The spectral gap from a supersymmetric partner

(a) On the line let W = (1/2) tanh³x + tanh²x + 4 tanh x and H₋ = −d²/dx² + W² − W′. Its gap Δ is the slowest relaxation rate of the diffusion dX = −2W(X)dt + √2·dB. Bound Δ.
(b) As in (a), with W = 3 tanh³x + tanh²x + 4 tanh x.

Bounds are rounded outwards (lower ones down, upper ones up). Percentages come from the rounded numbers as printed.

(a) With Q = d/dx + W, H₋ = Q†Q annihilates the normalizable exp(−∫W). QQ† has the same spectrum without that zero, so Δ is the lowest level of H = QQ† = −d²/dx² + V, with V = W² + W′. Put t = tanh x ∈ (−1, 1), so that t′ = 1 − t² and V = t⁶/4 + t⁵ + 7t⁴/2 + 6t³ + 27t²/2 + 2t + 4, which tends to 49/4 on the left and 121/4 on the right.

The Bakry–Émery bound Δ ≥ inf 2W′ says nothing, as 2W′ = −3t⁴ − 4t³ − 5t² + 4t + 8 gets down to 0.

For real w(x), integrating ‖ψ′ + wψ‖² by parts gives H = A†A + U, with A = d/dx + w and U = V + w′ − w². As A†A ≥ 0, Δ ≥ inf U, and a number lies under U if the difference can be written with no negative term.

With w = at, U = t⁶/4 + t⁵ + 7t⁴/2 + 6t³ + (−a² − a + 27/2)t² + 2t + a + 4, and inf U is largest near a = 2.44. For w = 7t/3,
  w′ = 7/3 − 7t²/3 and w² = 49t²/9
  U = t⁶/4 + t⁵ + 7t⁴/2 + 6t³ + 103t²/18 + 2t + 19/3
  U − 73/12 = (1/4)t⁴(t + 2)² + (t + 1/3)²[(5/2)(t + 13/15)² + 299/810] + (25/81)(t + 1/30)² ≥ 0
so Δ ≥ 73/12 > 6.083.

With w = bt + a, U = t⁶/4 + t⁵ + 7t⁴/2 + 6t³ + (−b² − b + 27/2)t² + (2 − 2ab)t − a² + b + 4, and inf U is largest near a = 0.398 and b = 2.77. For w = 11t/4 + 5/12,
  w′ = 11/4 − 11t²/4 and w² = 121t²/16 + 55t/24 + 25/144
  U = t⁶/4 + t⁵ + 7t⁴/2 + 6t³ + 51t²/16 − 7t/24 + 947/144
  U − 131/20 = (1/4)t⁴(t + 2)² + (t + 1)[(t − 1/20)²(5t/2 + 59/16) + (1/16)(t + 2/5)² + 31/19200] + 1/180 ≥ 0
so Δ ≥ 131/20 = 6.55.

No orthogonality is needed for an upper bound on the partner. Take ψ = φ = e^(−x/2) sech³x, so that ψ′/φ = −3t − 1/2. Averaging over the normalized φ², (n + 6)⟨tⁿ⁺¹⟩ = n⟨tⁿ⁻¹⟩ − ⟨tⁿ⟩, so ⟨t⟩ = −1/6, ⟨t²⟩ = 1/6, ⟨t³⟩ = −1/16, ⟨t⁴⟩ = 1/16, ⟨t⁵⟩ = −1/32 and ⟨t⁶⟩ = 1/32. Then
  kinetic = ⟨9t² + 3t + 1/4⟩ = 3/2 − 1/2 + 1/4 = 5/4
  potential = ⟨t⁶/4 + t⁵ + 7t⁴/2 + 6t³ + 27t²/2 + 2t + 4⟩ = 1/128 − 1/32 + 7/32 − 3/8 + 9/4 − 1/3 + 4 = 2203/384
and Δ ≤ 5/4 + 2203/384 = 2683/384 < 6.987.

So 6.550 ≤ Δ ≤ 6.987, a gap of 6.3% of Δ itself. Numerically (uncertified) Δ ≈ 6.9652. On the same scale the lower bounds 6.083 and 6.550 miss it by 13% and 6.0%, and the upper by 0.31%.

(b) Put t = tanh x ∈ (−1, 1), so that t′ = 1 − t² and V = 9t⁶ + 6t⁵ + 16t⁴ + 6t³ + 21t² + 2t + 4, which tends to 36 on the left and 64 on the right.

The Bakry–Émery bound Δ ≥ inf 2W′ says nothing, as 2W′ = −18t⁴ − 4t³ + 10t² + 4t + 8 gets down to 0.

With w = at, U = 9t⁶ + 6t⁵ + 16t⁴ + 6t³ + (−a² − a + 21)t² + 2t + a + 4, and inf U is largest near a = 3.83. For w = 4t,
  w′ = 4 − 4t² and w² = 16t²
  U = 9t⁶ + 6t⁵ + 16t⁴ + 6t³ + t² + 2t + 8
  U − 22/3 = 9t⁶ + 6t⁵ + 16t⁴ + 6t³ + t² + 2t + 2/3 = 9t⁴(t + 1/3)² + (t + 2/5)²[15(t − 1/5)² + 9/5] + (t + 13/25)² + 23/1875 ≥ 0
so Δ ≥ 22/3 > 7.333.

With w = bt + a, U = 9t⁶ + 6t⁵ + 16t⁴ + 6t³ + (−b² − b + 21)t² + (2 − 2ab)t − a² + b + 4, and inf U is largest near a = 0.298 and b = 4.36. For w = 35t/8 + 5/16,
  w′ = 35/8 − 35t²/8 and w² = 1225t²/64 + 175t/64 + 25/256
  U = 9t⁶ + 6t⁵ + 16t⁴ + 6t³ − 161t²/64 − 47t/64 + 2119/256
  U − 129/16 = 9t⁴(t + 1/3)² + (t − 1/4)²[15(t + 9/20)² + 17/80] + (3/64)(t + 1/2)² ≥ 0
so Δ ≥ 129/16 > 8.062.

Take ψ = φ = e^(−x/2) sech⁵x, so that ψ′/φ = −5t − 1/2. Averaging over the normalized φ², (n + 10)⟨tⁿ⁺¹⟩ = n⟨tⁿ⁻¹⟩ − ⟨tⁿ⟩, so ⟨t⟩ = −1/10, ⟨t²⟩ = 1/10, ⟨t³⟩ = −1/40, ⟨t⁴⟩ = 1/40, ⟨t⁵⟩ = −1/112 and ⟨t⁶⟩ = 1/112. Then
  kinetic = ⟨25t² + 5t + 1/4⟩ = 5/2 − 1/2 + 1/4 = 9/4
  potential = ⟨9t⁶ + 6t⁵ + 16t⁴ + 6t³ + 21t² + 2t + 4⟩ = 9/112 − 3/56 + 2/5 − 3/20 + 21/10 − 1/5 + 4 = 3459/560
and Δ ≤ 9/4 + 3459/560 = 4719/560 < 8.427.

So 8.062 ≤ Δ ≤ 8.427, a gap of 4.3% of Δ itself. Numerically (uncertified) Δ ≈ 8.4092. On the same scale the lower bounds 7.333 and 8.062 miss it by 13% and 4.1%, and the upper by 0.21%.